Local-energy lower bounds in the M = 0⁻ sector of charges −3, −2, +6 with masses 1, 2, 2 in a plane

Particles 1, 2 and 3 have charges −3, −2, +6 and masses 1, 2, 2, and move in a continuous plane, with 1/r potentials. With ħ = 1,
H = p₁²/2 + p₂²/4 + p₃²/4 − 18/r₁ − 12/r₂ + 6/r₁₂,
where r₁ and r₂ are measured from particle 3 and p₃ = −p₁ − p₂.
The M = 0⁻ sector has angular momentum 0 and odd parity under reflection. It has no s orbitals, so its continuum starts at E∞ = −48, the 2p energy of the pair (1, 3), whose reduced mass is 2/3. Bound the bottom E₁ of its spectrum from below without knowing any higher level, with gaps relative to the binding energy B = E∞ − E₁.

Bounds and the final range are rounded outwards (lower ends down, upper ends up). Gaps come from the printed numbers.

Barta's inequality. Every function of the sector is A times a function of r₁, r₂, r₁₂, with A = x₁y₂ − y₁x₂. Take φ = N exp(−S) with N = A, which needn't be normalizable. Writing ψ = φf gives ⟨H⟩ = ∫ |φ|² Σᵢ|∇ᵢf|²/(2mᵢ) + ⟨Hφ/φ⟩, so E₁ is at least the infimum of the local energy Hφ/φ = V + Σᵢ(ΔᵢS − |∇ᵢS|² + 2∇ᵢS·∇ᵢN/N)/(2mᵢ), as the kinetic energy annihilates N. The poles of the potential V cancel if S's slope in each distance is exactly that pair's reduced mass times its attraction, divided by ½ (in a plane) plus the order of N's zero where that pair meets, here (2/3) × 18/1.5, 1 × 12/1.5 and −(2/3) × 6/1.5. That gives S₀ = 8r₁ + 8r₂ − (8/3)r₁₂ and, with θᵢ the angle at particle i,
Hφ/φ = −256/3 + (64/3) cos θ₁ + (32/3) cos θ₂ − 32 cos θ₃.
This is least on a straight line, since a stationary triangle would need all three cosines' coefficients to share a strict sign. With particle 1, 2 or 3 in the middle it is −128, −320/3 or −64/3, so E₁ ≥ −128. Dropping the repulsion and p₃² gives −136, which is worse. From above, 140 Hylleraas terms give E₁ ≤ −61.958, which sets the scale B ≈ 13.96.

Cubic corrections. Take S = S₀ + P/(ℓ² + r₁² + r₂²) with ℓ = 0.4, where the cubic P leaves those slopes unchanged wherever two particles meet. Hφ/φ is concave in P, so the best P solves a convex problem. Its terms were dropped one at a time, always the one least missed on a sample of triangles. The table admits them in the reverse order, and gives the best bound so far:
term added | E₁ ≥ | gap/B
r₁₂² | −128 | 4.7
r₂(r₁² − r₁₂²) | −106.8 | 3.2
r₁³ | −92.4 | 2.2
r₂³ | −90.6 | 2.1
r₁₂³ | −89.5 | 2.0
r₁(r₂² − r₁₂²) | −89.1 | 1.9
[r₁r₂(r₁ + r₂ − r₁₂) + r₁₂(r₁² + r₂²)/2] | −79.6 | 1.3
r₂² | −78.3 | 1.2
r₁² | −76.6 | 1.0
r₁₂(r₁² − r₂²) | −76.4 | 1.0
With all the terms, ℓ = 0.07 gives −82.8, ℓ = 0.2 gives −78.3, ℓ = 0.9 gives −81.7 and ℓ = 2 gives −98.5.

Certificates. Clearing denominators turns Hφ/φ − E into a polynomial of degree 11, and its Bernstein coefficients are checked to be nonnegative on boxes of size and shape that cover all triangles, however large. With P's coefficients rounded, which can cost a little,
P = 1.05r₁₂² − 2.56r₂(r₁² − r₁₂²) proves E₁ ≥ −106.8;
P = 1.3r₁₂² − 2.2r₁³ − 1.1r₂³ − 1.1r₂(r₁² − r₁₂²) proves E₁ ≥ −91.2;
P = 0.6r₁² + 0.992r₂² + 1.17r₁₂² − 4.13r₁³ − 4.88r₂³ − 2.31r₁₂³ − 3.02r₁(r₂² − r₁₂²) − 3.62r₂(r₁² − r₁₂²) + 3.56[r₁r₂(r₁ + r₂ − r₁₂) + r₁₂(r₁² + r₂²)/2] proves E₁ ≥ −76.7. On a few triangles, the local energy of S₀ compares as follows with that for the last P, whose three parts use the unrounded slopes:
r₁, r₂, r₁₂ | Hφ/φ for S₀ | S's three slopes | V | terms linear in S | quadratic term | Hφ/φ
0.1, 0.2, 0.1 | −128 | 7.93, 7.31, −0.820 | −180.00 | 215.37 | −106.84 | −71.47
0.1, 0.2, 0.3 | −21 | 8.20, 7.94, 0.722 | −220.0 | 243.4 | −58.6 | −35.2
0.1, 0.5, 0.4 | −128 | 7.93, 3.69, 1.62 | −189.0 | 195.4 | −60.7 | −54.3
0.1, 0.5, 0.6 | −21 | 8.28, 4.04, 1.45 | −194 | 198 | −59 | −55
0.2, 0.1, 0.1 | −107 | 6.95, 8.26, −0.878 | −150 | 182 | −97 | −65
0.2, 1, 1 | −76 | 8.24, 2.42, 1.50 | −96 | 97 | −60 | −59
0.5, 0.2, 0.4 | −90 | 3.99, 7.92, 1.28 | −81 | 80 | −58 | −59
0.6, 0.8, 1 | −64 | 5.86, 3.92, 1.56 | −39.000 | 24.547 | −43.193 | −57.646

What holds the cubic bound down at ℓ = 0.4. The dual optimum (uncertified) is a distribution over the triangles where Hφ/φ is least. Each row merges nearby triangles and shows the heaviest:
weight | r₁, r₂, r₁₂
58% | 0.245, 0.314, 0.445
16% | 0.139, 0.139, ≈ 0 (flat)
10% | infinitely large, as 1.00 : 1.00 : ≈ 0 (flat)
7% | 0.255, 0.020, 0.235 (flat)
6% | infinitely large, as ≈ 0 : 1.00 : 1.00 (flat)
3% | ≈ 0, 0.294, 0.294 (flat)
< 1% | all others

Higher degrees. Take S = S₀ + P/(ℓ² + r₁² + r₂²)ⁿ, with P of degree 2n + 1 and ℓ from a coarse scan:
n | coefficients | ℓ | E₁ ≥ | gap/B | seconds
1 | 10 | 0.4 | −76.4 | 1.0 | 0.6
2 | 40 | 0.4 | −63.71 | 0.13 | 4
3 | 98 | 0.3 | −62.197 | 0.017 | 30
So −62.197 ≤ E₁ ≤ −61.958. The binding energy lies between 13.958 and 14.197.